Bounds on the spread of a π₃ hole in s-indacene

s-Indacene, C₁₂H₈, has the SMILES C1=CC2=CC3=CC=CC3=CC2=C1, whose order numbers its heavy atoms. It is held planar, with these (y, z) in Å and their images under (y, z) → (−y, −z): C1 (0, 3.38), C2 (1.14, 2.57), C3 (0.73, 1.20), C4 (1.44, 0), C5 (0.72, −1.20), C6 (1.14, −2.56). Hydrogens lie on the outer bisectors, with C–H = 1.09 Å. Ĥ is the Coulomb Hamiltonian of 8 of its 12 valence π electrons (72 electrons in all are frozen) in 8 orbitals: π₃² π₄² π₅² π₆² of Hartree–Fock (RHF) in 6-31G, and the lowest 4 of the 6 virtual π combinations closest to the STO-3G space. Its rounded integrals define a finite-basis problem, not the continuum one. Energies are in eV, with totals counted from E(RHF) = −458.821 Eh. The Fock levels are π₃ −10.35 (21% each on C10 and C4), π₄ −9.88 (22% each on C1 and C7), π₅ −7.01 (18% each on C1 and C7), π₆ −6.84 (17% each on C12 and C6), π₇ 1.24 (18% each on C12 and C6), π₈ 5.55 (26% each on C10 and C4), π₉ 8.76 (17% each on C11 and C5) and π₁₀ 9.76 (20% each on C1 and C7). Percentages are uncertified weights of orbitals on atoms and, below, of vectors in excitations i → a of the RHF determinant (only the largest are listed).

ψ is the lowest of 900 ¹Ag states (in C₂h). An electron is suddenly removed from π₃. Bound the probability F(t) that the ion is left less than t above ψ, from k Lanczos steps on the normalized hole state. Their diagonal and off-diagonal elements a_k and b_k are fixed by its first 2k energy moments (ψ comes from an untimed, verified diagonalization). Bounds are rounded outwards. Widths are taken from the printed bounds; other table entries, intermediate steps and diagnostics use unrounded values.

The π₃ spin orbital has occupation 0.9852, and its hole spreads over 1176 ²Bg states with mean a₁ = 10.534, against Koopmans' 10.35. The variance, b₁² = 2.602², is 20% π₆² → π₇, 15% π₃ π₆ → π₉ and 13% π₃ π₄ → π₈. By Cantelli, F(7) ≤ 2.602²/(2.602² + 3.534²) ≈ 0.352 and F(19) ≥ 8.466²/(2.602² + 8.466²) ≈ 0.913.

With a₂ = 19.165 and b₂ = 6.618, the orthonormal polynomials at t = 13 are p₁ = 2.466/2.602 = 0.9477 and p₂ = (−6.165×0.9477 − 2.602)/6.618 = −1.2760. So a line at 13 can hold at most 1/(1 + 0.9477² + 1.2760²) ≈ 0.284. It does so when the Lanczos matrix is extended to 3×3 with the diagonal element 13 − 6.618×0.9477/(−1.2760) ≈ 17.9, which gives the rounded weights 0.6996 at 9.2, 0.2835 at 13 and 0.0169 at 25.4. By the Chebyshev–Markov–Stieltjes inequalities, its weight below t, without and with that line, encloses the true one: F(13) is in [0.699, 0.984]. No gap is needed.

The chain goes on with (a, b) = (24.5, 10.0), (30.2, 11.8), …, and 32 steps take 21 ms. The table bounds F(t), and its last row the most that any cell of a fine partition of the energy axis can hold:
t | k = 1 | k = 2 | k = 4 | k = 8 | k = 16 | k = 32
7 | [0, 0.352] | [0, 0.138] | [0, 0.036] | [0, 0.002] | [0, 0.001] | [0, 0.001]
9 | [0, 0.743] | [0, 0.622] | [0, 0.540] | [0, 0.464] | [0, 0.216] | [0, 0.001]
10 | [0, 0.960] | [0.002, 0.952] | [0.125, 0.890] | [0.481, 0.719] | [0.583, 0.621] | [0.590, 0.591]
11 | [0.031, 1] | [0.262, 0.973] | [0.494, 0.928] | [0.578, 0.858] | [0.594, 0.756] | [0.622, 0.624]
12 | [0.240, 1] | [0.548, 0.979] | [0.655, 0.954] | [0.687, 0.945] | [0.825, 0.924] | [0.913, 0.915]
13 | [0.473, 1] | [0.699, 0.984] | [0.737, 0.973] | [0.838, 0.952] | [0.894, 0.931] | [0.913, 0.917]
15 | [0.746, 1] | [0.828, 0.992] | [0.844, 0.987] | [0.911, 0.968] | [0.916, 0.961] | [0.927, 0.949]
19 | [0.913, 1] | [0.915, 1] | [0.946, 0.996] | [0.956, 0.992] | [0.965, 0.986] | [0.971, 0.980]
any one line | ≤ 1 | ≤ 0.96 | ≤ 0.85 | ≤ 0.65 | ≤ 0.61 | ≤ 0.60

Diagonalization (uncertified) finds the main lines 0.59 at 9.09 (54% π₃ hole), 0.032 at 10.26 (78% π₅² → π₇), 0.29 at 11.43 (50% π₆² → π₇) and 0.020 at 14.42 (40% π₅ π₆ → π₈). By k = 32, at least 40% of the π₃ hole is provably outside its strongest line.

For each hole, the same bounds on F at a window's two ends bound the weight in it:
hole | occupation | a₁ | b₁ | k | heaviest Ritz line | window | weight in it
π₃ | 0.985 | 10.53 | 2.60 | 32 | 0.591 at 9.09 | 7 to 11 | [0.622, 0.624]
π₄ | 0.983 | 10.24 | 2.22 | 32 | 0.644 at 9.23 | 7 to 11 | [0.799, 0.801]
π₅ | 0.980 | 7.39 | 2.53 | 32 | 0.942 at 6.80 | 5 to 9 | [0.941, 0.942]
π₆ | 0.933 | 7.55 | 2.40 | 32 | 0.945 at 7.01 | 5 to 9 | [0.944, 0.945]